A local average in the hard-core lattice gas on the simple cubic lattice

The infinite simple cubic lattice has a site at each integer (x,y,z). Bonds join sites that differ by (1,0,0), (0,1,0) or (0,0,1). Each site holds n = 0 or 1 particles. The Boltzmann weight has a factor (1 − nᵢnⱼ) for each bond and (1/3)^nᵢ for each site. Bound ⟨nᵢ⟩ on site (0,0,0), averaged over the lattice's symmetries, in any periodic Gibbs state.

Bounds are rounded outwards (lower ones down, upper ones up), and the gaps between them come from the printed numbers.

Averaging over lattice symmetries keeps a state Gibbs. In a Gibbs state any finite set of free sites has Boltzmann probabilities given its boundary (the Dobrushin–Lanford–Ruelle equations), but the boundary's distribution is unknown. So any quantity's average lies between its least and greatest conditional mean, and terms that average to zero by symmetry may be added to it first. The tables give these conditional means, with one boundary state for each distinct row of means, and in each ⟨X⟩ is the wanted average. Boundary states that break an exclusion, or leave the free sites no allowed state, cannot occur and are left out.

Let site 0 = (0,0,0) be free, with the boundary 1 = (1,0,0), 2 = (−1,0,0), 3 = (0,1,0), 4 = (0,−1,0), 5 = (0,0,1), 6 = (0,0,−1). Take X = n₀ and Y = (n₁ + n₂ + n₃ + n₄ + n₅ + n₆)/6. By symmetry ⟨X⟩ = ⟨Y⟩.
boundary | odds 0:1 | X | Y | X − (3/5)(X − Y) | X − (1/5)(X − Y)
000000 | 3:1 | 1/4 | 0 | 1/10 | 1/5
000001 | 1:0 | 0 | 1/6 | 1/10 | 0.033
000011 | 1:0 | 0 | 1/3 | 0.200 | 0.067
000111 | 1:0 | 0 | 1/2 | 0.300 | 0.100
001111 | 1:0 | 0 | 2/3 | 0.400 | 0.133
011111 | 1:0 | 0 | 5/6 | 0.500 | 0.167
111111 | 1:0 | 0 | 1 | 0.600 | 1/5
X − (3/5)(X − Y) is least at 000000 and 000001, so ⟨X⟩ ≥ 1/10. X − (1/5)(X − Y) is greatest at 000000 and 111111, so ⟨X⟩ ≤ 1/5.

Using every such identity gives a linear program for the boundary states' probabilities. Each row below adds one set of free sites, which replaces any that it contains. Gaps are relative to |⟨nᵢ⟩|, which is 0.129 at the last row's midpoint.
region added | unknowns | ⟨nᵢ⟩ ≥ | ⟨nᵢ⟩ ≤ | gap | time
each single site | 10 | 0.100 | 0.200 | 78% | 0.02 s
(0,0,0), (0,0,1) | 47 | 0.100 | 0.138 | 29% | 0.06 s
(0,0,0), (0,1,0), (0,0,1) | 582 | 0.116 | 0.138 | 17% | 0.9 s
(0,0,0), (0,0,1), (0,0,2) | 854 | 0.117 | 0.138 | 16% | 2 s
(0,0,0), (1,0,0), (0,1,0), (0,0,1) | 1,732 | 0.119 | 0.138 | 15% | 10 s

In row 2, the range is [0.000, 0.201] from one region and its own symmetries alone, [0.100, 0.174] with identities between single sites and [0.100, 0.146] with those between pairs. Using translations as the only lattice symmetry gives [0.100, 0.159]. The largest shifts, in total variation, that each neighbour alone can cause in a site's distribution sum to as much as 6×1/4 = 1.50, so Dobrushin's criterion does not apply. With the weight (1/3)^(nᵢ) changed to w^(nᵢ), row 2 gives [0.066, 0.074] at w = 1/8, [0.083, 0.101] at w = 1/5, [0.111, 0.175] at w = 1/2 and [0.117, 0.205] at w = 2/3.